A quantum dot of 13 unit cubes in three layers

Layer 1:
· · · ·
· · A ·
B C · ·
· · · ·

Layer 2:
· D · ·
· E F G
H I J K
L · · ·

Layer 3:
· · · ·
· · · ·
· M · ·
· · · ·

Layers are stacked along z, with x to the right and y up the page. Bound the lowest eigenvalue λ of the continuum −∇² in the union of A to M, with ψ = 0 on its surface. Then bound the probabilities of some well-occupied cubes.

Bounds, including those on probabilities, are rounded outwards (lower ones down, upper ones up). Gaps and the probabilities' ranges come from the printed bounds.

Enlarging the dot lowers λ, so the enclosing 4×4×3 box gives λ ≥ π²(1/16 + 1/16 + 1/9) ≥ 2.330. The ball of the same volume 13, with a radius just under 1.4587, lies lower too (Faber–Krahn), so λ ≥ π²/1.4587² ≥ 4.638. Along a wall-to-wall chord of length ℓ, the kinetic energy is at least π²/ℓ² per unit probability. Summed over the axis-parallel chords through a point, 1/ℓ² is 1/16 + 1/9 + 1/9 = 41/144 in I; 1/16 + 1/4 + 1/4 = 9/16 in H; 1/9 + 1/4 + 1/4 = 11/18 in F; 1/9 + 1/9 + 1 = 11/9 in E; 1/16 + 1/4 + 1 = 21/16 in J and K; 1/9 + 1/4 + 1 = 49/36 in C and G; and no less in A, B, D, L and M. So λ ≥ 41π²/144 ≥ 2.810.

A plane section, which costs at least its own lowest level (certified separately), can replace two of the chords. Each cube then pays for its section and for the chord normal to it.

normal | sections and their lower bounds | a cheapest cube | λ ≥
x | CDEIM 8.00; AFJ, BHL 9.58; GK 12.33 | I: 8.00 + π²/16 | 8.61
y | BCHIJKM 4.30; AEFG 8.10; D, L 19.73 | I: 4.30 + π²/9 | 5.39
z | DEFGHIJKL 3.40; BC 12.33; A, M 19.73 | I: 3.40 + π²/9 | 4.49

The inscribed 3×2×1 box EFGIJK gives λ ≤ 49π²/36 ≤ 13.44. A better trial state mixes the normalized ground states of four boxes, each extended by zero: u₁ on EFGIJK (3×2×1, level 13.44), u₂ on BCHI (2×1×2, level 14.81), u₃ on CIM (1×1×3, level 20.84) and u₄ on AF (1×1×2, level 22.21). Where they overlap, (∫uᵢuⱼ, ∫∇uᵢ·∇uⱼ) is (0.0671, 0.0973) for u₁u₂; (0.153, 0.718) for u₁u₃; (0.258, 1.56) for u₁u₄; (0.486, 6.54) for u₂u₃. These are rounded to the safe side, and ψ = 10u₁ + 3u₂ + u₃ + 2u₄ has ∫ψ² ≥ 134.322 and ∫|∇ψ|² ≤ 1708.808, so λ ≤ 12.73.

Hersch's method gives each shared face its own number p, and adds p∫ψ² over that face to the energy on one side and −p∫ψ² on the other, which changes nothing in total. Each cube then separates into intervals with these Robin coefficients at their ends (∞ at walls), and λ is at least the lowest cube's level. The table gives each interval's two coefficients and its ground state, with rounded constants and coordinates measured within the cube, and adds up the exact levels, each rounded down.

cube | x ends: ground state | y | z | level ≥
A | (∞, ∞): sin(πx) | (∞, ∞): sin(πy) | (∞, −3.1): sinh(3.09z) | 9.86 + 9.86 − 9.54 = 10.18
B | (∞, −0.7): sin(0.921x) | (∞, ∞): sin(πy) | (∞, −1.2): sinh(0.790z) | 0.84 + 9.86 − 0.63 = 10.07
C | (0.7, ∞): sin(1.92(1−x)) | (∞, ∞): sin(πy) | (∞, −1.9): sinh(1.80z) | 3.68 + 9.86 − 3.24 = 10.30
D | (∞, ∞): sin(πx) | (−3.1, ∞): sinh(3.09(1−y)) | (∞, ∞): sin(πz) | 9.86 − 9.54 + 9.86 = 10.18
E | (∞, 0.1): sin(1.63x) | (−1.6, 3.1): sinh(1.55(1−y) + 0.55) | (∞, ∞): sin(πz) | 2.66 − 2.42 + 9.86 = 10.10
F | (−0.1, 1.8): sin(0.973(1−x) + 0.50) | (0.3, ∞): sin(1.74(1−y)) | (3.1, ∞): sin(2.47(1−z)) | 0.94 + 3.03 + 6.09 = 10.06
G | (−1.8, ∞): sinh(1.68(1−x)) | (0.5, ∞): sin(1.84(1−y)) | (∞, ∞): sin(πz) | −2.82 + 3.37 + 9.86 = 10.41
H | (∞, −1.1): sinh(0.553x) | (3.1, ∞): sin(2.47(1−y)) | (1.2, ∞): sin(2.09(1−z)) | −0.31 + 6.09 + 4.37 = 10.15
I | (1.1, 1.2): cos(1.39x − 0.67) | (∞, 1.6): sin(2.20y) | (1.9, 3.1): sin(1.84(1−z) + 0.54) | 1.91 + 4.83 + 3.37 = 10.11
J | (−1.2, 1.3): sinh(1.19(1−x) + 1.6) | (∞, −0.3): sin(1.35y) | (∞, ∞): sin(πz) | −1.42 + 1.82 + 9.86 = 10.26
K | (−1.3, ∞): sinh(0.978(1−x)) | (∞, −0.5): sin(1.17y) | (∞, ∞): sin(πz) | −0.96 + 1.35 + 9.86 = 10.25
L | (∞, ∞): sin(πx) | (∞, −3.1): sinh(3.09y) | (∞, ∞): sin(πz) | 9.86 − 9.54 + 9.86 = 10.18
M | (∞, ∞): sin(πx) | (∞, ∞): sin(πy) | (−3.1, ∞): sinh(3.09(1−z)) | 9.86 + 9.86 − 9.54 = 10.18

Hence λ ≥ 10.06, set by F, which beats the planes' 8.61. Subdividing tightens this. Each row below uses the optimal p on its grid for the lower bound, and Rayleigh–Ritz with piecewise triquadratic functions for the upper one. Graded parts grow as 1:3:5 from both ends.

parts per side | numbers p | functions | lower | upper | gap/upper | time
1 | 15 | 31 | 10.16 | 11.87 | 14% | 10 ms
2 equal | 216 | 495 | 10.55 | 11.64 | 9.4% | 60 ms
4 equal | 2112 | 5215 | 10.99 | 11.51 | 4.5% | 0.5 s
4 graded | 2112 | 5215 | 11.13 | 11.48 | 3.0% | 0.4 s
6 graded | 7560 | 19151 | 11.27 | 11.46 | 1.7% | 2.9 s

Add a potential ±v where the ground state has probability P. As a trial state it gives λ(±v) ≤ λ ± vP, so with λ ≤ 11.46, Hersch's lower bounds on λ(+v) and λ(−v) confine P.

place | v | λ(+v) ≥ | λ(−v) ≥ | proved range of P | best trial state
I | 5 | 12.24 | 8.52 | 15.6% to 58.8% | 37.0%
F | 5 | 11.55 | 9.45 | 1.8% to 40.2% | 16.9%
J | 5 | 11.57 | 10.03 | 2.2% to 28.6% | 14.3%